Exactly solvable pieces for the spin-3/2 Heisenberg model on the line graph of the dice lattice, J = (2/3, 1, 1/2, 1/3)

Spins 3/2 sit on the infinite line graph of the dice lattice (a site on each of its bonds, with two sites joined if those bonds meet). Its 2D cell has six sites (A1 to A6), and A4(−1,1) is A4 shifted by (−1,1) cells. Each cell's 21 bonds form four symmetry classes:
class 1, J₁ = 2/3: A1–A4(−1,1), A1–A5(0,1), A2–A3(−1,1), A2–A6(−1,0), A3–A6(0,−1), A4–A5(1,0) (making triangles)
class 2, J₂ = 1: A1–A2, A1–A6, A2–A5, A3–A4, A3–A5, A4–A6 (making hexagons)
class 3, J₃ = 1/2: A1–A4, A1–A5, A2–A3, A2–A6, A3–A6, A4–A5 (making triangles)
class 4, J₄ = 1/3: A1–A3, A2–A4, A5–A6 (making dimers)
H = Σ J Sᵢ·Sⱼ counts each bond once, with ħ = 1. Bound the ground-state energy per site, e.

Decimal bounds are rounded outwards (lower ones down, upper ones up). Gaps and percentages come from the printed numbers.

Let cₖ be the mean of ⟨S·S⟩ over class k. The classes have 1, 1, 1 and 1/2 bonds per site, so e = (2/3)c₁ + c₂ + (1/2)c₃ + (1/6)c₄. An operator inequality on a small piece, averaged over its symmetry copies, constrains c₁, c₂, c₃ and c₄ in any state. Minimizing e under such constraints gives a lower bound. A piece's sites are numbered as listed, and a sum of spins shares its letter with its quantum number.

Single bonds allow −15/4 ≤ c₁, c₂, c₃, c₄ ≤ 9/4, so e ≥ −35/4, with the optimum c = (−15/4, −15/4, −15/4, −15/4).

Stars.
(a) On the four-arm star {A1, A2, A6, A5(0,1), A4(−1,1)}, K = S₂+S₃+S₄+S₅ and T = S₁+K give S₁·K = (1/2)T(T+1) − (1/2)K(K+1) − 15/8, with minimum −21/2 at (K, T) = (6, 9/2) (next −9 at (5, 7/2), then −15/2 at (4, 5/2)). Its bonds 1–4, 1–5 (class 1) and 1–2, 1–3 (class 2) give 2c₁ + 2c₂ ≥ −21/2, which the last optimum's −15 violates.
(b) On the five-arm star {A1, A2, A3, A4, A5, A6}, K = S₂+…+S₆ and T = S₁+K give S₁·K = (1/2)T(T+1) − (1/2)K(K+1) − 15/8, with minimum −51/4 at (K, T) = (15/2, 6) (next −45/4 at (13/2, 5), then −39/4 at (11/2, 4)). Its bonds 1–2, 1–6 (class 2), 1–4, 1–5 (class 3) and 1–3 (class 4) give 2c₂ + 2c₃ + c₄ ≥ −51/4, which the last optimum's −75/4 violates.
(c) On the six-arm star {A1, A2, A4, A5, A6, A5(0,1), A4(−1,1)}, K = S₂+…+S₇ and T = S₁+K give S₁·K = (1/2)T(T+1) − (1/2)K(K+1) − 15/8, with minimum −15 at (K, T) = (9, 15/2) (next −27/2 at (8, 13/2), then −12 at (7, 11/2)). Its bonds 1–6, 1–7 (class 1), 1–2, 1–5 (class 2) and 1–3, 1–4 (class 3) give 2c₁ + 2c₂ + 2c₃ ≥ −15, which the last optimum's −45/2 violates.
By (a), (b) and (c), e = (1/4)(2c₁ + 2c₂) + (1/6)(2c₂ + 2c₃ + c₄) + (1/12)(2c₁ + 2c₂ + 2c₃) ≥ −21/8 − 17/8 − 5/4 = −6, now at c = (−9/4, −3, −9/4, −9/4).

Simplices.
(d) On the triangle {A1, A5(0,1), A4(−1,1)}, T = S₁+S₂+S₃ gives S₁·S₂ + S₁·S₃ + S₂·S₃ = (1/2)T(T+1) − 45/8, with minimum −21/4 at T = 1/2 (next −15/4 at 3/2, then −5/4 at 5/2). Its three bonds of class 1 give 3c₁ ≥ −21/4, which the last optimum's −27/4 violates.
(e) The triangle {A1, A4, A6} has the levels of (d). Its bonds 1–3, 2–3 (class 2) and 1–2 (class 3) give 2c₂ + c₃ ≥ −21/4, which the last optimum's −33/4 violates.
(f) On the 6-site simplex {A1, A2, A3, A4, A5, A6}, T = S₁+…+S₆ gives (the sum of all pairs' products among S₁, S₂, S₃, S₄, S₅, S₆) = (1/2)T(T+1) − 45/4, with minimum −45/4 at T = 0 (next −41/4 at 1, then −33/4 at 2). Its six class-2, six class-3 and three class-4 bonds give 6c₂ + 6c₃ + 3c₄ ≥ −45/4, which the last optimum's −153/4 violates.
The new optimum also rests on a piece of an earlier kind.
(g) On the two-arm star {A1, A2, A6}, K = S₂+S₃ and T = S₁+K give S₁·K = (1/2)T(T+1) − (1/2)K(K+1) − 15/8, with minimum −6 at (K, T) = (3, 3/2) (next −9/2 at (2, 1/2), then −7/2 at (3, 5/2)). Its two bonds of class 2 give 2c₂ ≥ −6, which the last optimum's −6 just meets.
By (g), (d), (e) and (f), e = (1/6)(2c₂) + (2/9)(3c₁) + (1/6)(2c₂ + c₃) + (1/18)(6c₂ + 6c₃ + 3c₄) ≥ −1 − 7/6 − 7/8 − 5/8 = −11/3, now at c = (−7/4, −3, 3/4, 3/4).

Complete multipartite pieces gain nothing, as c = (−7/4, −3, 3/4, 3/4) still satisfies all 18 inequalities kept for these pieces, which aren't listed here.

Pieces with weighted inner bonds.
(h) On the triangle {A1, A2, A6}, K = S₂+S₃ and T = S₁+K give 2S₁·K + S₂·S₃ = T(T+1) − (1/2)K(K+1) − 15/2, with minimum −39/4 at (K, T) = (2, 1/2) and (3, 3/2) (next −31/4 at (1, 1/2), then −27/4 at (2, 3/2)). Its bonds 1–2, 1–3 (class 2) and 2–3 (class 3), counted with their weights, give 4c₂ + c₃ ≥ −39/4, which the last optimum's −45/4 violates.
(i) On the bow tie {A1, A2, A6, A5(0,1), A4(−1,1)}, K = S₂+S₃, L = S₄+S₅, M = K+L and T = S₁+M give 4S₁·M + 3S₄·S₅ + 2S₂·S₃ = 2T(T+1) − 2M(M+1) + (3/2)L(L+1) + K(K+1) − 105/4, with minimum −135/4 at (K, L, M, T) = (2, 1, 3, 3/2), (2, 2, 4, 5/2), (3, 1, 4, 5/2) and (3, 2, 5, 7/2) (next −127/4 at (1, 1, 2, 1/2) and (1, 2, 3, 3/2)). Its bonds 1–4, 1–5, 4–5 (class 1), 1–2, 1–3 (class 2) and 2–3 (class 3), counted with their weights, give 11c₁ + 8c₂ + 2c₃ ≥ −135/4, which the last optimum's −167/4 violates.
By (f), (h) and (i), e = (1/18)(6c₂ + 6c₃ + 3c₄) + (1/22)(4c₂ + c₃) + (2/33)(11c₁ + 8c₂ + 2c₃) ≥ −5/8 − 39/88 − 45/22 = −137/44, now at c = (−57/44, −11/4, 5/4, −3/4).

Trial states give upper bounds.
Point the spins in a plane, with A1 at 0°, A2 at 180°, A3 at 180°, A4 at 0°, A5 at 0°, A6 at 180°, and turn them by 120° and 240° per cell along the two axes. Then c₁ = (9/4)cos 120°, c₂ = (9/4)cos 180°, c₃ = (9/4)cos 0° and c₄ = (9/4)cos 180°, so e ≤ −9/4 = −2.25.
Put A2, A3 and A6 down and A1, A4 and A5 up, reversing with each step along the second axis. Then 4 of 6, 6 of 6, 0 of 6 and 3 of 3 bonds are antiparallel, so c = (−3/4, −9/4, 9/4, −9/4) and e ≤ −2.
On each antiparallel bond of class 1 or 2, with i up and j down, now apply exp(−2iθ SˣᵢSʸⱼ), and write s = sin θ, u = cos θ. These gates commute, and a partner of spin S shortens a site's mean spin by u^(2S). Summing 2S over a site's partners gives m = 12 (A1, A3) and 9 (A2, A4, A5, A6). With g = uᵐ⁻¹, a gated bond's ⟨S·S⟩ is multiplied by gᵢgⱼ + s(gᵢ + gⱼ), and any other's by u^(2S) for each partner that its ends don't share:
  c₁ = (3/4)u¹² − (3/2)u¹⁹ − (3/2)su⁸ − (3/2)su¹¹
  c₂ = −(3/4)u¹⁶ − (3/2)u¹⁹ − 3su⁸ − (3/2)su¹¹
  c₃ = (3/4)u¹² + (3/2)u¹⁵
  c₄ = −(3/2)u¹⁸ − (3/4)u²⁴
At s = 0.13, c ≈ (−0.958368, −2.472008, 1.997092, −1.897951) and e ≤ −2.4286.
Or isolate the bonds {A1, A2}, {A3, A5} and {A4, A6}, repeated in every cell. Rotation-averaged ground states make all other bonds vanish. So e ≤ (−3 × 15/4)/6 = −15/8 = −1.875.

Each row keeps the pieces above it, except in the last column. Gaps run from the exact fractions above to the −2.4286 of the gated state, relative to its magnitude.
pieces added | inequalities kept for these pieces (the strongest for each left side) | e ≥ | gap | e ≥ from these and single bonds
single bonds | 8 | −8.7500 | 260% | −8.7500
stars | 36 | −6.0000 | 147% | −6.0000
simplices | 7 | −3.6667 | 51% | −3.9167
complete multipartite pieces | 18 | −3.6667 | 51% | −5.0313
pieces with weighted inner bonds | 1556 | −3.1137 | 28% | −3.1137
The last column also rests on:
  2c₁ + 2c₂ ≥ −12, from equal weights on the square {A1, A3(0,1), A6, A5(0,1)} (opposite corners first)
  4c₂ + 4c₃ + c₄ ≥ −45/4, from equal weights on the triangular bipyramid {A2, A4, A5, A1, A3}
  6c₂ + 4c₃ + 3c₄ ≥ −63/4, from equal weights on the complete multipartite graph of 1 + 1 + 2 + 2 sites {A2, A4, A1, A5, A3, A6}
  20c₂ + 20c₃ + 10c₄ ≥ −75/2, from weights 4 (3–4, 3–5, 3–6, 4–5, 4–6, 5–6), 3 (1–3, 1–4, 1–5, 1–6, 2–3, 2–4, 2–5, 2–6) and 2 (1–2) on the 6-site simplex {A1, A2, A3, A4, A5, A6}
  for simplices, e = (1/3)c₂ + (2/9)(3c₁) + (1/6)(2c₂ + c₃) + (1/18)(6c₂ + 6c₃ + 3c₄) ≥ −5/4 − 7/6 − 7/8 − 5/8 = −47/12
  for complete multipartite pieces, e = (5/24)c₁ + (11/48)(2c₁ + 2c₂) + (5/48)(4c₂ + 4c₃ + c₄) + (1/48)(6c₂ + 4c₃ + 3c₄) ≥ −25/32 − 11/4 − 75/64 − 21/64 = −161/32
  for pieces with weighted inner bonds, e = (1/22)(4c₂ + c₃) + (2/33)(11c₁ + 8c₂ + 2c₃) + (1/60)(20c₂ + 20c₃ + 10c₄) ≥ −39/88 − 45/22 − 5/8 = −137/44
Of the inequalities kept in all rows together, 1604 aren't printed above, as no bound in the table needs them.

So −3.1137 ≤ e ≤ −2.4286. The gated state leaves slack 2.7067 in (f), 1.8591 in (h) and 7.4261 in (i). Multiplied by 1/18, 1/22 and 2/33, that is 22%, 12% and 66% of the gap of 0.6851. With e ≤ −2.4286, single bonds and the lettered inequalities force −1.750 ≤ c₁ ≤ −0.267; −3.000 ≤ c₂ ≤ −0.273; c₃ ≥ −2.727.

Varying J₃ alone also uses:
  3c₃ ≥ −21/4, from equal weights on the triangle {A1, A4, A5}
  12c₂ + 6c₃ + c₄ ≥ −105/4, from weights 6 (3–4), 3 (1–3, 1–4, 2–3, 2–4) and 1 (1–2) on the tetrahedron {A5, A6, A1, A2}
  11c₁ + 14c₂ + 8c₃ ≥ −195/4, from weights 4 (1–2, 1–3, 1–4, 1–5, 1–6, 1–7) and 3 (2–3, 4–5, 6–7) on the three-triangle windmill {A1, A2, A5, A4, A6, A5(0,1), A4(−1,1)}
  11c₁ + 12c₂ + 12c₃ + 4c₄ ≥ −165/4, from weights 4 (1–2, 1–3, 1–4, 1–5, 1–6, 1–7), 3 (2–3) and 2 (4–5, 4–6, 4–7, 5–6, 5–7, 6–7) on the 7-site piece {A1, A5(0,1), A4(−1,1), A2, A4, A5, A6}
  11c₁ + 24c₂ + 24c₃ + 12c₄ ≥ −237/4, from weights 4 (1–2, 1–3, 1–4, 1–5, 1–6, 1–7, 1–8, 4–5, 4–6, 4–7, 4–8, 5–6, 5–7, 5–8, 6–7, 6–8, 7–8) and 3 (2–3) on the 8-site piece {A1, A5(0,1), A4(−1,1), A2, A3, A4, A5, A6}
The bound is then a broken line:
J₃ | optimal c | e ≥
0 to 1/2 | (−57/44, −3, 9/4, −9/4) | −373/88 + (9/4)J₃
1/2 to 381/704 | (−57/44, −11/4, 5/4, −3/4) | −329/88 + (5/4)J₃
381/704 to 525/737 | (−837/572, −329/156, −61/156, 73/52) | −3261/1144 − (61/156)J₃
525/737 to 1 | (−57/44, −7/4, −5/4, 9/4) | −197/88 − (5/4)J₃
1 to 2 | (−57/44, −5/4, −7/4, 9/4) | −153/88 − (7/4)J₃